Barta's bound for the XXZ model on a 13-site fragment of the face-centred cubic lattice

For 13 spins 1/2, H = Σ (−SᵢˣSⱼˣ − SᵢʸSⱼʸ − 0.5 SᵢᶻSⱼᶻ) over 24 bonds: 1–2, 1–3, 2–3, 2–4, 2–5, 2–7, 3–5, 3–6, 3–7, 4–5, 5–6, 5–7, 7–9, 7–11, 7–12, 8–9, 8–11, 9–10, 9–11, 9–12, 10–12, 11–12, 11–13, 12–13. Bound the lowest energy E with total Sᶻ = 1/2, and the step from E to the lowest energy with Sᶻ = 3/2.

Bounds are rounded outwards (lower ones down, upper ones up) unless marked “about”, and the stars' minima are rounded down. Errors and the step's range come from the printed bounds.

Every exchange element is −1/2, though the graph has odd loops, so E ≥ min Hψ/ψ for any ψ > 0 on the 1716 configurations with 6 spins down. If a counts antiparallel bonds, ψ = 1 has Hψ/ψ = −3 − 0.25a. As a is at most 18 and averages 24×2×6×7/(13×12) = 168/13, −7.5 ≤ E ≤ −6.230.

Take ψ = tᵃ with t = 1.04. Exchanging an antiparallel bond's spins adds −½t^(the change in a) to the diagonal energy. The worst configuration at each a:
a | configurations | down spins of the worst | Hψ/ψ
18 | 1 | {2,3,5,9,11,12} | 1.5 − ½(12t⁻¹ + 6t⁻⁵) ≥ −6.736
17 | 18 | {2,3,5,9,10,11} | 1.25 − ½(t + 1 + 8t⁻¹ + t⁻² + 5t⁻³ + t⁻⁵) ≥ −6.712
16 | 114 | {1,4,6,7,9,11} | 1 − ½(2t + 2 + 12t⁻¹) ≥ −6.810
15 | 254 | {1,4,6,9,11,12} | 0.75 − ½(9t + 6t⁻¹) ≥ −6.815
14 | 348 | {2,3,5,7,10,11} | 0.5 − ½(2t³ + 6t + 4t⁻¹ + 2t⁻²) ≥ −6.593
13 | 330 | {2,3,5,7,8,10} | 0.25 − ½(2t³ + 9t + 2t⁻¹) ≥ −6.517
12 | 244 | {2,3,5,7,8,9} | −½(t⁵ + t³ + t² + 8t + 1) ≥ −6.372
11 | 222 | {1,4,6,8,9,10} | −0.25 − ½(t⁵ + 2t³ + 2t² + 6t) ≥ −6.185
10 | 117 | {1,2,4,8,9,10} | −0.5 − ½(6t³ + 4t²) ≥ −6.038
9 | 18 | {1,2,3,5,7,8} | −0.75 − ½(t⁵ + 4t³ + 4t) ≥ −5.689
8 | 24 | {1,2,3,4,6,8} | −1 − ½(2t⁵ + 2t³ + 2 + 2t⁻¹) ≥ −5.304
7 | 18 | {1…5,8} | −1.25 − ½(t⁵ + 4t³ + 2t) ≥ −5.149
5 | 6 | {1…5,7} | −1.75 − ½(3t⁵ + 2t³) ≥ −4.700
3 | 2 | {1…6} | −2.25 − ½(3t⁵) ≥ −4.075
So E ≥ −6.815. Raising t worsens the row a = 15, and lowering it a = 16. Numerically, those values of a hold 21% and 11% of the true state's weight.

For comparison, a star of d bonds with Sᶻ = m has its lowest level at −Δ/4 − ½√((d+1)²/4 + (Δ² − 1)m²) if |m| ≤ (d − 1)/2, where Δ = −0.5 is the zz coupling. Its polarized states, at Δd/4, lie higher. H is half the sum of the stars of 2, 5 and 6 bonds around every site, with the minima 0.125 − ½√(1.5² − 0.75×0.5²), 0.125 − 6/4 and 0.125 − ½√(3.5² − 0.75×0.5²), so E ≥ ½(−6×0.594 − 6×1.375 − 1.612) = −6.713.

The eigenvector certifies −6.35464 ≤ E ≤ −6.35463. Barta's and Rayleigh's bounds, each optimized, with parameters counted after symmetry and errors relative to that upper end:
  tᵃ (1 parameter): −6.814 (7.2%) and −6.316 (0.61%)
  a factor per bond and site (5 parameters): −6.516 (2.5%) and −6.323 (0.50%)
  + pairs at distance 2 (8 parameters): −6.379 (0.38%) and −6.35457 (<0.001%)
  + all pairs (8 parameters): −6.379 (0.38%) and −6.35457 (<0.001%)
Rayleigh's best t is about 1.090, and at its unrounded value Barta's bound is about −6.91.

With 5 spins down, such functions give [−6.242, −6.21091]. So by them alone the step lies between −6.242 + 6.35457 = 0.11257 and −6.21091 + 6.379 = 0.16809. That sector's eigenvector certifies [−6.21104, −6.21103], and the two eigenvectors narrow the difference to [0.14359, 0.14361].